The lowest π level of BH⁵⁺ at R = 0.62, by local energies

In atomic units and in the 3D continuum, one electron has h = −∇²/2 − 5/r₁ − 1/r₂, with the two centres fixed 0.62 apart. Bound its lowest energy E with angular momentum 1 about the axis.

Final and intermediate bounds are rounded outwards (lower ones down, upper ones up), with their coefficients and those of P rounded in the safe direction. Gaps come from the printed bounds.

1. The united atom. Giving the centres 5/6 and 1/6 of the kinetic energy makes h an average of two atoms of charge 6, whose lowest level here has n = 2: E ≥ −6²/8 = −4.5.

2. Separation. Put ξ = (r₁ + r₂)/0.62, η = (r₂ − r₁)/0.62, x = (1 − η)/2 and ψ = ρe^(iφ)·(ξ + c)^σ·e^(βη − pξ)P(x), with σ = 3.72/(2p) − 2. Then hψ/ψ + 2p²/0.62² = (GP/P − f)/(2r₁r₂), where y = 1/(ξ + c),
f = σ[2pc + σ + 3 − 2(p(c² − 1) + c(σ + 1))y + (σ − 1)(c² − 1)y²] and GP = x(1 − x)(4(p² − β²)P + 4βP′ − P″) + (1 − 2x)((4β − 2.48)P − 2P′).
By Barta's inequality, P > 0 and GP ≥ P·max f prove that h, at angular momentum 1, is at least −2p²/R², with R the distance between the centres. P comes from the power series, and a polynomial is nonnegative on [0, 1] if its coefficients' running sums are. Here ρ and φ are cylindrical coordinates.
At p = 0.901, σ = 3.72/1.802 − 2 ≈ 0.064373, and c = 0.65 gives f ≤ 0.2727 − 0.0220y + 0.0348y² ≤ 0.2727 for 0 < y ≤ 1/1.65.
With β = 0.6, P = 1 − 0.18x + 0.14x² has GP − 0.2727P = 0.0073 + 0.03869x + 0.29332128x² − 0.07129472x³ − 0.25300856x⁴, with running sums 0.0073, 0.04599, 0.33931128, 0.26801656, 0.015008.
So E ≥ −2·0.901²/0.62² ≥ −4.22374.
At p = 0.8975, σ = 3.72/1.795 − 2 ≈ 0.072423, and c = 0.644 gives f ≤ 0.30624 − 0.02395y + 0.03932y² ≤ 0.30624 for 0 < y ≤ 1/1.644.
With β = 0.6, P = 1 − 0.1932x + 0.13x² + 0.015x³ has GP − 0.30624P = 0.00016 + 0.000166568x + 0.00024457x² + 0.34495688x³ − 0.310532875x⁴ − 0.026730375x⁵, with running sums 0.00016, 0.000326568, 0.000571138, 0.345528018, 0.034995143, 0.008264768.
So E ≥ −2·0.8975²/0.62² ≥ −4.19098.
At p = 0.8964, σ = 3.72/1.7928 − 2 ≈ 0.074967, and c = 0.643 gives f ≤ 0.31694 − 0.02480y + 0.04068y² ≤ 0.31694 for 0 < y ≤ 1/1.643.
With β = 0.5, P = 1 − 0.399x + 0.183x² − 0.023x³ + 0.01x⁴ has GP − 0.31694P = 0.00106 + 0.0001109x + 0.00954953584x² − 0.00136564912x³ + 0.01183944096x⁴ + 0.00266635072x⁵ − 0.0221413184x⁶, with running sums 0.00106, 0.0011709, 0.01072043584, 0.00935478672, 0.02119422768, 0.0238605784, 0.00171926.
So E ≥ −2·0.8964²/0.62² ≥ −4.18072.

3. A trial state. Take ρe^(iφ)·e^(−0.87ξ)Y with Y = 1 + 0.7η + 0.3η². The volume element is (ξ² − η²)dξ dη. So for charges Z₁ and Z₂ and a decay rate w in ξ, ⟨h⟩ = 2⟨w²(ξ² − 1) + (1 − η²)Y′²/Y² − R(Z₁ + Z₂)ξ − R(Z₁ − Z₂)η⟩/(R²⟨ξ² − η²⟩), with separate averages over ξ and η. The prefactor is harmonic, so it only changes the weights. The weight (ξ² − 1)e^(−1.74ξ) on ξ > 1 gives ⟨ξ⟩ = 9373/3973 and ⟨ξ²⟩ ≈ 6.423389. Also
Y² = 1 + 1.4η + 1.09η² + 0.42η³ + 0.09η⁴ and (1 − η²)Y′² = 0.49 + 0.84η − 0.13η² − 0.84η³ − 0.36η⁴.
The weight (1 − η²)Y² has mean 143/175 on |η| < 1, and gives ⟨η⟩ = 553/2145, ⟨η²⟩ = 521/2145 and ⟨(1 − η²)Y′²/Y²⟩ = 758/2145. So
⟨h⟩ ≈ 2(0.87²·5.423389 + 0.3533800 − 3.72·2.359174 − 2.48·0.2578089)/(0.62²(6.423389 − 0.2428904)), and ⟨h⟩ ≤ −4.17306.

Result: −4.18072 ≤ E ≤ −4.17306. Relative to the trial state's total binding, 4.17306, the gaps are 7.8% (united atom), 1.2% (P of degree 2), 0.43% (P of degree 3) and 0.18% (P of degree 4). Numerical separation gives −4.17504 (uncertified), 0.00568 above the lower bound and 0.00198 below the upper. At p = 0.8964, the best functions of ξ and η would have max f ≈ 0.313666 and min GP/P ≈ 0.320357 (uncertified), where the proof has 0.31694 for both.
With the centres' own energy 5/0.62, the total lies between 3.88379 and 3.89146, at least 7.00879 above the separated limit −25/8.

Second case. One electron has h = −∇²/2 − 5/r₁ − 1/r₂, with the two centres fixed 1.2 apart.

1. The united atom. As in the last case.

2. Separation. Put ξ = (r₁ + r₂)/1.2, η = (r₂ − r₁)/1.2, x = (1 − η)/2 and ψ = ρe^(iφ)·(ξ + c)^σ·e^(βη − pξ)P(x), with σ = 7.2/(2p) − 2. Then hψ/ψ + 2p²/1.2² = (GP/P − f)/(2r₁r₂), where y = 1/(ξ + c),
f = σ[2pc + σ + 3 − 2(p(c² − 1) + c(σ + 1))y + (σ − 1)(c² − 1)y²] and GP = x(1 − x)(4(p² − β²)P + 4βP′ − P″) + (1 − 2x)((4β − 4.8)P − 2P′).
At p = 1.679, σ = 7.2/3.358 − 2 ≈ 0.14413, and c = 0.746 gives f ≤ 0.8143 − 0.0313y + 0.0548y² ≤ 0.8144 for 0 < y ≤ 1/1.746.
With β = 1.1, P = 1 − 0.61x + 0.47x² has GP − 0.8144P = 0.0056 + 0.032948x + 0.09900796x² + 3.19105712x³ − 3.02499708x⁴, with running sums 0.0056, 0.038548, 0.13755596, 3.32861308, 0.303616.
So E ≥ −2·1.679²/1.2² ≥ −3.91534.
At p = 1.6664, σ = 7.2/3.3328 − 2 ≈ 0.16035, and c = 0.741 gives f ≤ 0.90274 − 0.03476y + 0.06071y² ≤ 0.90281 for 0 < y ≤ 1/1.741.
With β = 1, P = 1 − 0.852x + 0.557x² − 0.17x³ + 0.081x⁴ has GP − 0.90281P = 0.00119 + 0.00034996x − 0.00085858568x² + 0.01922387856x³ + 0.02687929432x⁴ + 0.61759651584x⁵ − 0.57571202304x⁶, with running sums 0.00119, 0.00153996, 0.00068137432, 0.01990525288, 0.0467845472, 0.66438106304, 0.08866904.
So E ≥ −2·1.6664²/1.2² ≥ −3.85680.

3. A trial state. Take ρe^(iφ)·e^(−1.6ξ)Y with Y = 1 + 1.3η + η² + 0.5η³. The weight (ξ² − 1)e^(−3.2ξ) on ξ > 1 gives ⟨ξ⟩ = 571/336 and ⟨ξ²⟩ = 4199/1344. Also
Y² = 1 + 2.6η + 3.69η² + 3.6η³ + 2.3η⁴ + η⁵ + 0.25η⁶ and (1 − η²)Y′² = 1.69 + 5.2η + 6.21η² + 0.8η³ − 5.65η⁴ − 6η⁵ − 2.25η⁶.
The weight (1 − η²)Y² has mean 10222/7875 on |η| < 1, and gives ⟨η⟩ = 2300/5111, ⟨η²⟩ = 18289/56221 and ⟨(1 − η²)Y′²/Y²⟩ = 6144/5111. So
⟨h⟩ ≈ 2(1.6²·2.124256 + 1.202113 − 7.2·1.699405 − 4.8·0.4500098)/(1.2²(3.124256 − 0.3253055)), and ⟨h⟩ ≤ −3.84844.

Result: −3.85680 ≤ E ≤ −3.84844. Relative to the trial state's total binding, 3.84844, the gaps are 16.9% (united atom), 1.7% (P of degree 2) and 0.22% (P of degree 4). Numerical separation gives −3.84980 (uncertified). At p = 1.6664, the best functions of ξ and η would have max f ≈ 0.899238 and min GP/P ≈ 0.913246 (uncertified), where the proof has 0.90281 for both.
With the centres' own energy 5/1.2, the total lies between 0.30986 and 0.31823, at least 3.43486 above the separated limit −25/8.